Stretching zero-point energy of 3,3-dimethyldiazirine

Consider the 6 bonds to hydrogen of 3,3-dimethyldiazirine (SMILES CC1(C)N=N1), leaving out all other motion: 1, 2, 3 and 4 are C–H (1.103 Å, a = 1.94 Å⁻¹); 5 and 6 are C–H (1.099 Å, a = 1.92 Å⁻¹). With Δrᵢ a bond's extension and aᵢ its Morse parameter, let xᵢ = aᵢΔrᵢ ∈ ℝ, pᵢ = −i∂/∂xᵢ and yᵢ = 1 − exp(−xᵢ). Wilson's kinetic matrix and B3LYP/def2-SVP force constants, rounded and without couplings under 0.4%, give symmetric matrices g and f. In cm⁻¹, H = p·gp + y·fy, with

p·gp = 68.2(p₁² + p₂² + p₃² + p₄²) + 66.8(p₅² + p₆²) − 3.2(p₁p₂ + p₃p₄) − 3.3(p₁p₅ + p₂p₅ + p₃p₆ + p₄p₆),
y·fy = 34900(y₁² + y₂² + y₃² + y₄²) + 36600(y₅² + y₆²) + 440(y₁y₂ + y₃y₄).

Bound its lowest eigenvalue E. All claims are about this model, not about experiment.

Bounds, including any figure marked "at least", are rounded outwards (lower ones down, upper ones up); within lower bounds, ε and d·η/2 are rounded up, and the bonds' energies down. The percentages below come from the printed numbers.

Uncoupled, each bond would be a Morse oscillator with energy √(gᵢᵢfᵢᵢ) − gᵢᵢ/4, in all 4·1525.733 + 2·1546.911 = 9196.754. Since |2gᵢⱼpᵢpⱼ| ≤ ε(gᵢᵢpᵢ² + gⱼⱼpⱼ²) for ε = |gᵢⱼ|/√(gᵢᵢgⱼⱼ), and likewise for f, paying for the cross terms leaves the shares (0.951, 0.951, 0.951, 0.951, 0.95, 0.95) of the gᵢᵢ and (0.993, 0.993, 0.993, 0.993, 1, 1) of the fᵢᵢ. So E ≥ 4·1483.02 + 2·1508.15 = 8948.38, and with one quantum in bond 1 the next level is at least 11817.13.

Completing a square with any vector field F(x) gives p·gp ≥ div F − F·g⁻¹F. Take F = N(y − η) for a matrix N with diagonal d, so that div F = Σdᵢ(1 − yᵢ), and put η = f⁻¹d/2. What remains is a quadratic form, and

E ≥ tr N − d·η/2 whenever f − Nᵀg⁻¹N ⪰ 0.

For N = diag(1510, 1510, 1510, 1510, 1525.1, 1525.1) that matrix has the pivots 1430, 1190, 1430, 1190, 1.67, 1.67, and E ≥ 9090.2 − 96.70. The choice N = √(gf) makes the matrix vanish. Its trace is half the sum of the harmonic frequencies 3028.5, 3028.5, 3111.7, 3111.7, 3156.5, 3156.5, which before their rounding is at least 9296.725. It has d = (1542.49, 1542.49, 1542.49, 1542.49, 1563.38, 1563.38) and η = (0.0220, 0.0220, 0.0220, 0.0220, 0.0214, 0.0214), whose unrounded values give d·η/2 ≤ 101.138.

From above, take the product of exp(−bᵢ(1 − mᵢ)xᵢ + bᵢyᵢ), with b = (22.62, 22.62, 22.62, 22.62, 23.41, 23.41) and means ⟨y⟩ = m = (0.022, 0.022, 0.022, 0.022, 0.0214, 0.0214). Its energy is 4547.81 (kinetic) + 4547.85 (variances) + 101.51 (m·fm). Ritz's method multiplies it by polynomials in y. Each distance below is to the best opposite bound, 9195.599816 or 9195.599818, relative to the anharmonic correction 101.138.

method | bound | distance | time
N diagonal | ≥ 8993.50 | 200% | 20 ms
N on bonds that meet (18 entries) | ≥ 9195.587 | 0.013% | 20 ms
N full (36 entries) | ≥ 9195.587 | 0.013% | 10 ms
degree 0 (1 function) | ≤ 9197.2 | 1.6% | 30 ms
degree 2 (28 functions) | ≤ 9195.624 | 0.024% | 40 ms
degree 4 (210 functions) | ≤ 9195.599859 | 4.3×10⁻⁵% | 60 ms
degree 6 (924 functions) | ≤ 9195.599818 | 2.0×10⁻⁶% | 50 ms

Temple's inequality, with the variance 0.002483 at degree 6 and the next level's bound 11817.13, gives E ≥ 9195.599816. That beats the full N. So 9195.599816 ≤ E ≤ 9195.599818 for 3,3-dimethyldiazirine, and the uncoupled value is too high by at least 1.1.

Forcing some entries of N to zero, and maximizing its trace again, shows what the 5 kinds of pair with the largest |NᵢⱼNⱼᵢ| are worth; the loss is the fall in the lower bound. Couplings are relative to the geometric mean of the diagonal, and the correlation of the y's is the Ritz state's.

pairs | bonds | in g | in f | correlation | loss
(1,5) (2,5) (3,6) (4,6) | C–H, C–H | −0.024 | 0 | −0.012 | 110
(1,2) (3,4) | C–H, C–H | −0.023 | 0.006 | −0.015 | 52
(5,6) | C–H, C–H | 0 | 0 | 0.000 | <0.3
(1,3) (2,4) | C–H, C–H | 0 | 0 | −1×10⁻¹¹ | <0.3
(1,4) (2,3) | C–H, C–H | 0 | 0 | −1×10⁻¹¹ | <0.3

For other masses, recalculate the full N, and the Ritz value at degree 6 with b and m adapted to the new g. A deuteron on bond 1 makes g₁₁ = 36.75 and 8792.847 ≤ E ≤ 8792.861. A deuteron on bond 5 makes g₅₅ = 35.99 and 8787.118 ≤ E ≤ 8787.132. In this model deuterium therefore prefers bond 5 (C–H), by at least 5.7 cm⁻¹.

Gaps and ratios use the printed bounds unless stated. Intermediate decimals and uncertified values are each rounded from full precision. The final lower bound is from Temple's inequality.